Ranking five arrangements of two electrons on three charges 1/2 at R = 5 bohr

Two electrons move in the continuum around fixed charges Z = 1/2, 1/2 and 1/2. In atomic units Ĥ is the sum of h = −∇²/2 − ΣZ/r for each electron and the Coulomb energies among the electrons and among the centres. With R = 5, the shapes are:
(a) X(1), X(2) and X(3) lie on a line in that order, with spacing R (D∞h)
(b) X(1), X(2) and X(3) lie on a line in that order, with spacings R and 5R/4 (C∞v)
(c) X(1), X(2) and X(3) lie on a line in that order, with spacings R and 2R (C∞v)
(d) X(1) and X(3) are each a distance R from X(2), at an angle of 90° (C2v, in the yz plane)
(e) X(1), X(2) and X(3) form an equilateral triangle of side R (D3h)
How are their lowest singlets and triplets ordered?

Bounds are rounded outwards (lower ones down, upper ones up). Widths come from the printed bounds.

Each shape's own Coulomb energy, and certified bounds on its lowest one-electron levels, are:

shape | centres' energy | lower bounds on the levels of h
(a) | 2·(1/4)/5 + (1/4)/10 = 0.125 | 1σg −0.3337, 1σu −0.2701, 2σg −0.2162
(b) | (1/4)/5 + (1/4)/6.25 + (1/4)/11.25 ≈ 0.112 | 1σ −0.3147, 2σ −0.2556, 3σ −0.2168
(c) | (1/4)/5 + (1/4)/10 + (1/4)/15 ≈ 0.092 | 1σ −0.2905, 2σ −0.2187, 3σ −0.2063
(d) | 2·(1/4)/5 + (1/4)/7.071 ≈ 0.135 | 1a₁ −0.3499, 1b₂ −0.2729, 2a₁ −0.2434
(e) | 3·(1/4)/5 = 0.15 | 1a₁′ −0.3730, 1e′ −0.2680, 1a₂″ −0.1883

The electrons' repulsion is positive, so filling those levels gives a lower bound, called bare. Bazley's bound restores part of the repulsion, by the Cauchy–Schwarz inequality 1/r₁₂ ≥ (Q r₁₂ Q)⁻¹ on a set Q of orbital pairs. Correlated Gaussians give the upper bound. If that lies below Bazley's bound ρ on the next level of the same symmetry (or a later one, if several are treated together), their residual, weighted by the inverse kinetic energy, gives a third lower bound (Temple and Lehmann). The lowest singlet has no node and so is totally symmetric, while for other spins the lower bounds are taken over every symmetry and Gaussians are tried in the likeliest. The leading configurations' weights are uncertified. Energies below include the centres' own, unrounded. Each enclosure's width is divided by the difference between the table's highest and lowest upper bounds, and braces group overlapping enclosures.

singlet | lowest found | bare | Bazley | best enclosure | width
(a) | ¹Σg⁺ (1σg)² 52% | −0.543 | −0.347 | [−0.345874176, −0.345873395] | 0.0021%
(b) | ¹Σ⁺ (1σ)² 34% | −0.518 | −0.337 | [−0.33559923, −0.33558937] | 0.026%
(c) | ¹Σ⁺ 1σ 3σ 67% | −0.490 | −0.327 | [−0.32558852, −0.32558496] | 0.0095%
(d) | ¹A₁ (1a₁)² 70% | −0.565 | −0.352 | [−0.35003196, −0.35002845] | 0.0093%
(e) | ¹A₁′ (1a₁′)² 80% | −0.596 | −0.366 | [−0.363207127, −0.363206925] | 0.00054%

So (e) < (d) < (a) < (b) < (c), with (e) the lowest of these by at least 0.013174965. Of 10 comparisons with the upper bounds, the bare bounds settle 0, Bazley's 10 and the best 10. Without the centres' energy the order is (e) < (d) < (a) < (b) < (c).

triplet | lowest found | bare | Bazley | best enclosure | width
(a) | ³Σu⁺ 1σg 1σu 86% | −0.479 | −0.340 | [−0.339153729, −0.339153118] | 0.0026%
(b) | ³Σ⁺ 1σ 2σ 81% | −0.459 | −0.333 | [−0.33220656, −0.33220104] | 0.023%
(c) | ³Σ⁺ 1σ 3σ 62% | −0.418 | −0.326 | [−0.32542504, −0.32542212] | 0.012%
(d) | ³B₂ 1a₁ 1b₂ 91% | −0.488 | −0.331 | [−0.32917302, −0.32916937] | 0.015%
(e) | ³E′ 1a₁′ 1e′ 91% | −0.491 | −0.317 | [−0.3152578, −0.3152354] | 0.094%

So (a) < (b) < (d) < (c) < (e), with (a) the lowest of these by at least 0.006946558. Of 10 comparisons with the upper bounds, the bare bounds settle 0, Bazley's 10 and the best 10. Without the centres' energy the order is (e) < (d) < (a) < (b) < (c).